CH⁶⁺ at a bond length of 0.6, lowest π state: bounding the mean distance from the nucleus of charge 6 from both sides by a moment bootstrap

An electron moves around two fixed nuclei on the z axis: A, of charge 6, at z = −0.3, and B, of charge 1, at z = 0.3. Its distances are a from A and b from B. E is the lowest level with angular momentum 1 about the z axis. In atomic units, without the constant Coulomb energy between A and B,
  H = −∇²/2 + V, with V = −6/a − 1/b.
Take it as known from a trial state that E ≤ −5.67155. The trial state's other means are not bounds, however. The task is to bound the mean distance from the nucleus of charge 6 in the exact state, without a basis set.

The configurations are |a − b| ≤ 0.6 ≤ a + b. Let c = (a² + b² − 0.36)/(2ab), the cosine of the angle between the directions to A and B. The lowest state is unique and has no nodes beyond those that its symmetry forces, so it is χ times a function of a and b, where χ = x + iy. As ∇²χ = 0, ∇²(χf) = χΔf, where Δf = ∇²f + 2∇χ·∇f/χ. Then
  |∇a|² = 1, |∇b|² = 1, ∇a·∇b = c, Δa = 4/a, Δb = 4/b.
The quantity to bound is the mean of O = a. In the trial state, which comes from a large variational calculation, this mean is about 0.776 (computed).

Let ψ be the lowest state, ⟨X⟩ the mean of X with weight |ψ|², and g = ∇ ln(ψ/χ). For any function f, ⟨f(H − E)⟩ = 0, which after integrating by parts reads
  ⟨f|g|²/2 + f(V − E) − Δf/4⟩ = 0.
For any vector field Y, integrating by parts gives
  ⟨Y·g + div Y/2⟩ = 0,
where div includes the weight |χ|², so that div(h∇v) = ∇h·∇v + hΔv. Here Y and ∇f must stay bounded near the charges, have no jumps, and grow at most like a power, so that no boundary term is left. The bootstrap keeps a few of these identities, forgets that they come from a wave function, and allows any probability distribution of the configuration and of g that satisfies them. The bound is the most extreme mean of any allowed distribution. An identity that this distribution already satisfies can't improve it alone. One that it violates may not either, if other distributions tie with it. To prove a bound, add the identities with multipliers, so that f and Y become sums. Completing the square in g gives
  ⟨f(V − E) − Δf/4 + div Y/2 − |Y|²/(2f)⟩ ≤ 0, provided that f ≥ 0.
As f ≥ 0, this stays true with E raised to −5.67155. Call the function in these brackets U. Then if O + U ≥ C everywhere, ⟨O⟩ ≥ C, and if O − U ≤ C everywhere, ⟨O⟩ ≤ C. “Proved” means that this was verified rigorously for all configurations by Bernstein subdivision. Proved bounds are rounded outwards. Limits are for ε → 0⁺, and a vanishing probability can still add to a mean that is large there. The distributions are rounded, so they meet even the kept identities only to within about 3% of their terms.

Each round scans a list of 27 simple identities (28 for the upper bound) for single additions, taking each f with its matching Y. It also looks for groups, by adding all the identities up to some degree and, if they gain, dropping the least useful in turn. It sets aside additions that gain too little, are numerically doubtful, or would bring more than 6 new identities or 14 in all. Of the rest it keeps the one with the largest estimate of ln(old gap/new gap)/(n + 1), even if another has a better bound. Here n is the number of identities added, and the gap is to the trial state's mean of O. Any other additions shown are picked afterwards, and only if their bounds are worse and don't nearly tie. The tests on the distributions also come afterwards, and play no part in the choice.

First the lower bound. Start with (1), (2) and (3):
  (1) f = 1: ⟨|g|²⟩/2 − 6⟨1/a⟩ − ⟨1/b⟩ − E = 0.
  (2) Y = ∇a: ⟨∇a·g⟩ + 2⟨1/a⟩ = 0.
  (3) Y = ∇b: ⟨∇b·g⟩ + 2⟨1/b⟩ = 0.
With f = 0.1 and Y = 0.4∇a + 0.05∇b, ⟨O⟩ ≥ 0.44 is proved.
The allowed distribution with the smallest ⟨O⟩ is about this one (computed), which no wave function has:
  probability 1 at a = 0.45, b = 1.05 (on the axis, on the side of A), with g = −4∇a − 0.5∇b
  probability 1.3ε at a = 0.6 + ε, b = ε (at B), with g = −4∇a − 0.5∇b

Round 1. Some of the candidate identities, tested on this distribution with E = −5.67155:
  (4) f = b: ⟨b|g|²⟩/2 − ⟨1/b⟩ − 1 − 6⟨b/a⟩ − E⟨b⟩ = 0.
    Here the left side is 10.6 − 2.3 − 1.0 − 14.0 + 6.0 ≈ −0.7.
  (5) Y = b∇a: ⟨b∇a·g⟩ + 2⟨b/a⟩ + ⟨c⟩/2 = 0.
    Here the left side is −4.73 + 4.67 + 0.50 ≈ 0.44.
  (6) f = a: ⟨a|g|²⟩/2 − ⟨1/a⟩ − 6 − ⟨a/b⟩ − E⟨a⟩ = 0.
    Here the left side is 4.56 − 2.22 − 6.00 − 1.21 + 2.55 ≈ −2.32.
  (7) Y = a∇a: ⟨a∇a·g⟩ + 5/2 = 0.
    Here the left side is −2.03 + 2.50 ≈ 0.47.
  (8) Y = a∇b: ⟨a∇b·g⟩ + 2⟨a/b⟩ + ⟨c⟩/2 = 0.
    Here the left side is −2.03 + 2.42 + 0.50 ≈ 0.89.
  (9) Y = b∇b: ⟨b∇b·g⟩ + 5/2 = 0.
    Here the left side is −4.73 + 2.50 ≈ −2.23.
  (10) f = ab: ⟨ab|g|²⟩/2 − ⟨a/b⟩ − ⟨b/a⟩ − ⟨a⟩ − 6⟨b⟩ − ⟨c⟩/2 − E⟨ab⟩ = 0.
    Here the left side is 4.78 − 1.21 − 2.33 − 0.45 − 6.30 − 0.50 + 2.68 ≈ −3.33.
  (11) Y = ab∇a: ⟨ab∇a·g⟩ + 5⟨b⟩/2 + ⟨ac⟩/2 = 0.
    Here the left side is −2.13 + 2.63 + 0.23 ≈ 0.73.
  (12) Y = ab∇b: ⟨ab∇b·g⟩ + 5⟨a⟩/2 + ⟨bc⟩/2 = 0.
    Here the left side is −2.13 + 1.13 + 0.53 ≈ −0.47.
Adding identities to those kept so far would give (computed):
  (6), (7) and (8): ⟨O⟩ ≥ 0.55
  (4), (5) and (9): ⟨O⟩ ≥ 0.66
  (10), (11) and (12): ⟨O⟩ ≥ 0.57
Keep (4), (5) and (9). Leaving one of them out would give, for example (computed):
  (4) and (5) alone: ⟨O⟩ ≥ 0.60
  (4) and (9) alone: ⟨O⟩ ≥ 0.52
With f = 0.787 + 0.166b and Y = (2.1 + b)∇a + (0.53 − 0.2b)∇b, ⟨O⟩ ≥ 0.657 is proved.
The allowed distribution with the smallest ⟨O⟩ is about this one (computed), which no wave function has:
  probability 0.931 at a = 0.56, b = 0.82 (on the side of A), with g = −3.16∇a − 0.4∇b
  probability 0.042 at a = 0.85, b = 0.25 (on the axis, on the side of B), with g = −2.84∇a − 0.58∇b
  probability 0.027 at a = 1.4, b = 2 (on the axis, on the side of A), with g = −3.66∇a − 0.12∇b
  probability 0.065ε at a = 1/ε, b = 1/ε + 0.6 (far away, on the axis, on the side of A), with g = −6.02∇a + 1.2∇b

Round 2. Some of the candidate identities, tested on this distribution with E = −5.67155:
  (8) as above.
    Here the left side is −1.91 + 1.60 + 0.35 ≈ 0.04.
  (13) f = b²: ⟨b²|g|²⟩/2 − 5/2 − 6⟨b²/a⟩ − ⟨b⟩ − E⟨b²⟩ = 0.
    Here the left side tends to +∞.
  (14) Y = b²∇a: ⟨b²∇a·g⟩ + 2⟨b²/a⟩ + ⟨bc⟩ = 0.
    Here the left side tends to −∞.
  (15) Y = b²∇b: ⟨b²∇b·g⟩ + 3⟨b⟩ = 0.
    Here the left side tends to −∞.
  (7) as above.
    Here the left side is −2.37 + 2.50 ≈ 0.13.
Adding identities to those kept so far would give (computed):
  (8): ⟨O⟩ ≥ 0.668
  (13), (14) and (15): ⟨O⟩ ≥ 0.698
  (7): ⟨O⟩ ≥ 0.672
Keep (13), (14) and (15). Leaving one of them out would give, for example (computed):
  (13) and (14) alone: ⟨O⟩ ≥ 0.695
  (13) and (15) alone: ⟨O⟩ ≥ 0.695
With f = 1.24 − 0.22b + 0.03b² and Y = (3.23 + 0.3b − 0.1b²)∇a + (0.59 − 0.5b + 0.09b²)∇b, ⟨O⟩ ≥ 0.695 is proved.
The allowed distribution with the smallest ⟨O⟩ is about this one (computed), which no wave function has:
  probability 0.631 at a = 0.57, b = 0.77 (on the side of A), with g = −3.13∇a − 0.24∇b
  probability 0.3 at a = 0.98, b = 1.41 (on the side of A), with g = −3.49∇a − 0.065∇b
  probability 0.049 at a = 0.87, b = 0.27 (on the axis, on the side of B), with g = −2.79∇a − 0.39∇b
  probability 0.02 at a = 0.1, b = 0.5 (between A and B, on the side of A), with g = −2.95∇a − 0.32∇b

Round 3. Some of the candidate identities, tested on this distribution with E = −5.67155:
  (6) as above.
    Here the left side is 4.02 − 1.67 − 6.00 − 0.84 + 3.96 ≈ −0.53.
  (7) as above.
    Here the left side is −2.37 + 2.50 ≈ 0.13.
  (8) as above.
    Here the left side is −1.91 + 1.68 + 0.36 ≈ 0.13.
Adding identities to those kept so far would give (computed):
  (6) and (7): ⟨O⟩ ≥ 0.750
  (8): ⟨O⟩ ≥ 0.719
Keep (6) and (7). Leaving one of them out would give, for example (computed):
  (6) alone: ⟨O⟩ ≥ 0.725
  (7) alone: ⟨O⟩ ≥ 0.713
With f = 1.565 − 0.5a + 0.02b + 0.052b² and Y = (4.039 − 1.4a + 0.9b − 0.1b²)∇a + (0.698 − 0.42b + 0.13b²)∇b, ⟨O⟩ ≥ 0.749 is proved.
The allowed distribution with the smallest ⟨O⟩ is about this one (computed), which no wave function has:
  probability 0.498 at a = 0.45, b = 0.68 (on the side of A), with g = −2.89∇a − 0.34∇b
  probability 0.3 at a = 0.92, b = 1.19 (on the side of A), with g = −3.06∇a − 0.32∇b
  probability 0.089 at a = 0.85, b = 1.45 (on the axis, on the side of A), with g = −3.09∇a − 0.28∇b
  probability 0.067 at a = 1.95, b = 1.35 (on the axis, on the side of B), with g = −3.29∇a − 0.52∇b
  probability 0.046 at a = 0.9, b = 0.3 (on the axis, on the side of B), with g = −2.7∇a − 0.52∇b

Round 4. Some of the candidate identities, tested on this distribution with E = −5.67155:
  (16) f = ab²: ⟨ab²|g|²⟩/2 − 5⟨a⟩/2 − ⟨b²/a⟩ − ⟨ab⟩ − 6⟨b²⟩ − ⟨bc⟩ − E⟨ab²⟩ = 0.
    Here the left side is 5.32 − 1.87 − 1.26 − 0.78 − 5.81 − 0.71 + 5.08 ≈ −0.03.
  (17) Y = ab²∇b: ⟨ab²∇b·g⟩ + 3⟨ab⟩ + ⟨b²c⟩/2 = 0.
    Here the left side is −2.80 + 2.34 + 0.40 ≈ −0.06.
  (8) as above.
    Here the left side is −2.11 + 1.70 + 0.36 ≈ −0.05.
  (18) f = a²: ⟨a²|g|²⟩/2 − 5/2 − ⟨a²/b⟩ − 6⟨a⟩ − E⟨a²⟩ = 0.
    Here the left side is 4.30 − 2.50 − 0.72 − 4.49 + 4.03 ≈ 0.62.
  (19) Y = a²∇a: ⟨a²∇a·g⟩ + 3⟨a⟩ = 0.
    Here the left side is −2.46 + 2.24 ≈ −0.22.
  (20) Y = a²∇b: ⟨a²∇b·g⟩ + 2⟨a²/b⟩ + ⟨ac⟩ = 0.
    Here the left side is −2.24 + 1.44 + 0.60 ≈ −0.20.
  (21) Y = ab²∇a: ⟨ab²∇a·g⟩ + 5⟨b²⟩/2 + ⟨abc⟩ = 0.
    Here the left side is −3.08 + 2.42 + 0.66 ≈ 0.00.
Adding identities to those kept so far would give (computed):
  (8): ⟨O⟩ ≥ 0.7524
  (18), (19) and (20): ⟨O⟩ ≥ 0.7573
  (16), (17) and (21): ⟨O⟩ ≥ 0.7609
Keep (16), (17) and (21). Leaving one of them out would give, for example (computed):
  (16) and (17) alone: ⟨O⟩ ≥ 0.7510
With f = 1.1988 − 0.51a + 0.395b − 0.224b² + 0.05ab² and Y = (3.054 − 1.4a + 1.76b − 0.8b² + 0.17ab²)∇a + (0.684 − 0.41b + 0.02b² − 0.006ab²)∇b, ⟨O⟩ ≥ 0.7605 is proved.

Now the upper bound. Start with (1), (2) and (3).
No bound is found with these alone, so the search first adds (6).
With f = 0.09 + 0.177a and Y = 0.5∇a + 0.13∇b, ⟨O⟩ ≤ 1.04 is proved.
The allowed distribution with the largest ⟨O⟩ is about this one (computed), which no wave function has:
  probability 0.57 at a = 0.6, b = 1.2 (on the axis, on the side of A), with g = −2.55∇a − 0.66∇b
  probability 0.43 at a = 1.1, b = 0.5 (on the axis, on the side of B), with g = −1.76∇a − 0.46∇b
  probability 0.21ε at a = 1/ε + 0.6, b = 1/ε (far away, on the axis, on the side of B), with g = 0

Round 1. Some of the candidate identities, tested on this distribution with E = −5.67155:
  (4) as above.
    Here the left side is 4.05 − 1.34 − 1.00 − 8.01 + 6.29 ≈ −0.01.
  (5) as above.
    Here the left side is −2.67 + 2.67 + 0.50 ≈ 0.50.
Adding identities to those kept so far would give (computed):
  (4) and (5): ⟨O⟩ ≤ 0.820
Keep (4) and (5). Leaving one of them out would give, for example (computed):
  (4) alone: no gain (meaning under about 1% of what is left to gain)
  (5) alone: ⟨O⟩ ≤ 0.950
With f = 0.115 + 0.137a + 0.32b and Y = (0.27 + 1.2b)∇a + 0.326∇b, ⟨O⟩ ≤ 0.821 is proved.
The allowed distribution with the largest ⟨O⟩ is about this one (computed), which no wave function has:
  probability 0.447 at a = 0.88, b = 0.58 (on the side of B), with g = −2.29∇a − 0.774∇b
  probability 0.29 at a = 1.05, b = 1.65 (on the axis, on the side of A), with g = −2.86∇a − 0.41∇b
  probability 0.26 at a = 0.46, b = 0.71 (on the side of A), with g = −2.77∇a − 0.8∇b
  probability 0.003 at a = 0.015, b = 0.585 (between A and B, on the side of A), with g = −3.19∇a − 1.07∇b

Round 2. Some of the candidate identities, tested on this distribution with E = −5.67155:
  (18) as above.
    Here the left side is 3.47 − 2.50 − 0.87 − 4.91 + 4.09 ≈ −0.72.
  (19) as above.
    Here the left side is −2.21 + 2.45 ≈ 0.24.
  (20) as above.
    Here the left side is −2.02 + 1.74 + 0.66 ≈ 0.38.
  (8) as above.
    Here the left side is −2.24 + 2.06 + 0.38 ≈ 0.20.
  (10) as above.
    Here the left side is 4.11 − 1.03 − 1.27 − 0.82 − 5.54 − 0.38 + 4.63 ≈ −0.30.
  (11) as above.
    Here the left side is −2.57 + 2.31 + 0.33 ≈ 0.07.
  (12) as above.
    Here the left side is −2.40 + 2.04 + 0.38 ≈ 0.02.
  (13) as above.
    Here the left side is 5.56 − 2.50 − 7.66 − 0.92 + 6.08 ≈ 0.56.
  (14) as above.
    Here the left side is −3.43 + 2.55 + 0.77 ≈ −0.11.
  (15) as above.
    Here the left side is −3.25 + 2.77 ≈ −0.48.
Adding identities to those kept so far would give (computed):
  (18), (19) and (20): ⟨O⟩ ≤ 0.791
  (8): ⟨O⟩ ≤ 0.814
  (10), (11) and (12): ⟨O⟩ ≤ 0.819
  (13), (14) and (15): ⟨O⟩ ≤ 0.813
Keep (18), (19) and (20). Leaving one of them out would give, for example (computed):
  (18) and (19) alone: no gain
  (18) and (20) alone: ⟨O⟩ ≤ 0.810
With f = 0.0938 + 0.019a + 0.105b + 0.202a² and Y = (0.3 + 0.3b + 0.5a²)∇a + (0.08 + 0.18a²)∇b, ⟨O⟩ ≤ 0.7912 is proved.
The allowed distribution with the largest ⟨O⟩ is about this one (computed), which no wave function has:
  probability 0.47 at a = 0.53, b = 0.56 (on the side of A), with g = −2.77∇a − 0.6∇b
  probability 0.39 at a = 0.82, b = 1.42 (on the axis, on the side of A), with g = −2.69∇a − 0.51∇b
  probability 0.14 at a = 1.57, b = 0.97 (on the axis, on the side of B), with g = −2.52∇a − 0.72∇b
  probability 0.11ε at a = ε, b = 0.6 + ε (at A), with g = −3.06∇a − 0.51∇b

Round 3. Some of the candidate identities, tested on this distribution with E = −5.67155:
  (16) as above.
    Here the left side is 4.75 − 1.97 − 1.36 − 0.81 − 6.39 − 0.79 + 5.27 ≈ −1.30.
  (21) as above.
    Here the left side is −2.97 + 2.66 + 0.72 ≈ 0.41.
  (17) as above.
    Here the left side is −2.87 + 2.42 + 0.49 ≈ 0.04.
  (9) as above.
    Here the left side is −2.66 + 2.50 ≈ −0.16.
  (11) as above.
    Here the left side is −2.56 + 2.38 + 0.32 ≈ 0.14.
  (8) as above.
    Here the left side is −2.16 + 1.79 + 0.36 ≈ −0.01.
  (15) as above.
    Here the left side is −3.19 + 2.86 ≈ −0.33.
Adding identities to those kept so far would give (computed):
  (16), (17) and (21): ⟨O⟩ ≤ 0.7847
  (9): ⟨O⟩ ≤ 0.7894
  (11): ⟨O⟩ ≤ 0.7891
  (8): ⟨O⟩ ≤ 0.7904
  (15): ⟨O⟩ ≤ 0.7880
Keep (16), (17) and (21). Leaving one of them out would give, for example (computed):
  (16) and (17) alone: no gain
  (16) and (21) alone: ⟨O⟩ ≤ 0.7896
With f = 0.0662 + 0.023a + 0.014b + 0.255a² and Y = (0.188 + 0.08b + 0.7a² + 0.036ab²)∇a + (0.04 + 0.15a² − 0.036ab²)∇b, ⟨O⟩ ≤ 0.7851 is proved.

Round 4. Adding identities to those kept so far would give (computed):
  (7): ⟨O⟩ ≤ 0.7844
  (15): ⟨O⟩ ≤ 0.7818
  (9): no gain
Keep (15). With f = 0.01822 + 0.01582a − 0.0207b + 0.2742a² + 0.008ab² and Y = (0.069 − 0.07b + 0.75a² + 0.09ab²)∇a + (−0.0047 + 0.16a² + 0.03b² − 0.065ab²)∇b, ⟨O⟩ ≤ 0.7821 is proved.

Together, 0.7605 ≤ ⟨O⟩ ≤ 0.7821.